Bounds on the charge gap of a C₁₄H₁₄ non-Kekulé diradical with one hexagon in the Hubbard model

The molecule is C₁₄H₁₄, with the SMILES [CH2]C(=C)C=CC=C([CH2])c1ccccc1. Its 14 carbons, numbered in that order, have one π orbital each, and the 14 bonds are 1–2–3, 4–5–6–7–8, 9–10–11–12–13–14, 2–4, 7–9 and 9–14. The Hamiltonian is H = −t Σ hᵢⱼ + U Σ nᵢ↑nᵢ↓, where hᵢⱼ = Σσ (c†ᵢσ cⱼσ + h.c.) hops along a bond. Here t = 1 and U = 2, so energies are in units of t.

E(N) is the lowest energy of this finite lattice model with N π electrons and any spin. We bound Δ = E(15) + E(13) − 2E(14), the model's ionization energy less its electron affinity.

Bounds are rounded outwards (lower ones down, upper ones up). Differences and percentages come from the printed numbers.

The Hückel levels are ±2.2276, ±1.9189, ±1.6337, ±1.1018, ±1, ±0.6877 and 0 (twice), so 14 free electrons leave an open shell, with two in the two orbitals at 0. The graph is bipartite, so particle–hole symmetry gives E(15) = E(13) + 2.

energy | N = 13 | N = 14 | N = 15 | second difference
free electrons | −17.1394 | −17.1394 | −17.1394 | 0.0000
least interaction energy | 0 | 0 | 2 | 2
best determinant found (upper bounds) | −11.414 | −10.789 | −9.414 | 0.750
matrix-product state (upper bounds) | −12.242 | −11.572 | −10.242 | 0.660

To prove Δ > 0, lower bounds on E(13) and E(15) must add up to more than 2×(−11.572) = −23.144. For each N we minimize ⟨H⟩ over moments for which ⟨A†B⟩ is a positive semidefinite matrix and ⟨A†(Σnᵢ − N)⟩ = 0, averaging over the four permutations of the atoms that preserve H, and verify the dual solution in interval arithmetic. For N = 13 and 15 every multiplet has a member with total Sᶻ = ½, so that is fixed too. Rung 0 draws A and B from 1, cᵢσ, nᵢ, nᵢ↑nᵢ↓, cᵢ↑cᵢ↓ and the spins Sᵢ, and each later rung adds a family, all together with adjoints, spin-rotated images and i ↔ j.

rung | added | most moments | seconds | E(13) ≥ | E(14) ≥ | E(15) ≥ | Δ ≥ | Δ ≤
0 | – | 791 | 1.5 | −17.140 | −17.140 | −15.140 | −9.136 | 11.796
1 | nᵢ↓cᵢ↑ on the 14 atoms | 1139 | 2.2 | −12.988 | −12.306 | −10.988 | −0.832 | 2.128
2 | Sᶻᵢcⱼ↑ + S⁻ᵢcⱼ↓ on the 14 bonds | 2336 | 12 | −12.572 | −11.867 | −10.572 | 0.000 | 1.250
3 | c†ⱼ↓cᵢ↑cᵢ↓ on the 14 bonds | 4159 | 52 | −12.551 | −11.859 | −10.551 | 0.042 | 1.234

Rung 3 is the first to prove Δ > 0 at these digits. By the last, 14 electrons are favoured over both 13 and 15 for every chemical potential between −11.572 + 12.551 = 0.979 and −10.551 + 11.572 = 1.021. The last brackets on the three energies are 0.309, 0.287 and 0.309 wide, which makes that on Δ 1.192 wide, or 181% of the trial states' |Δ|.

Rung 2 gives these bounds when it is told less about the sector.

rung 2 with | E(13) ≥ | E(14) ≥ | E(15) ≥ | Δ ≥ | Δ ≤
no condition on Sᶻ | −12.610 | −11.867 | −10.610 | −0.076 | 1.250
only ⟨Σnᵢ⟩ = N | −12.610 | −11.867 | −10.610 | −0.076 | 1.250

These are some of the last rung's uncertified moments, with the symmetry-averaged trial states' in brackets.

moment | N = 13 | N = 14 | N = 15
⟨n₁⟩ | 0.917 (0.939) | 1.000 (1.000) | 1.083 (1.061)
⟨n₂⟩ | 0.926 (0.953) | 1.000 (1.000) | 1.074 (1.047)
⟨n₄⟩ | 0.857 (0.781) | 1.000 (1.000) | 1.143 (1.219)
⟨n₅⟩ | 0.910 (0.909) | 1.000 (1.000) | 1.090 (1.091)
⟨n₆⟩ | 0.851 (0.776) | 1.000 (1.000) | 1.149 (1.224)
⟨n₇⟩ | 0.915 (0.921) | 1.000 (1.000) | 1.085 (1.079)
⟨n₈⟩ | 0.879 (0.831) | 1.000 (1.000) | 1.121 (1.169)
Σ⟨nᵢ↑nᵢ↓⟩ | 1.744 (1.980) | 2.103 (2.287) | 2.744 (2.980)

For other values of U rung 2 gives:

U | E(13) | E(14) | E(15) | Δ ≥ | trial Δ | Δ ≤
1 | [−14.564, −14.450] | [−14.231, −14.108] | [−13.564, −13.450] | 0.088 | 0.316 | 0.562
4 | [−9.935, −9.101] | [−8.541, −7.934] | [−5.935, −5.101] | −0.002 | 1.666 | 2.880
8 | [−7.336, −6.119] | [−5.167, −4.502] | [0.664, 1.881] | 2.332 | 4.766 | 6.096
16 | [−5.415, −4.234] | [−2.764, −2.340] | [10.585, 11.766] | 9.850 | 12.212 | 13.060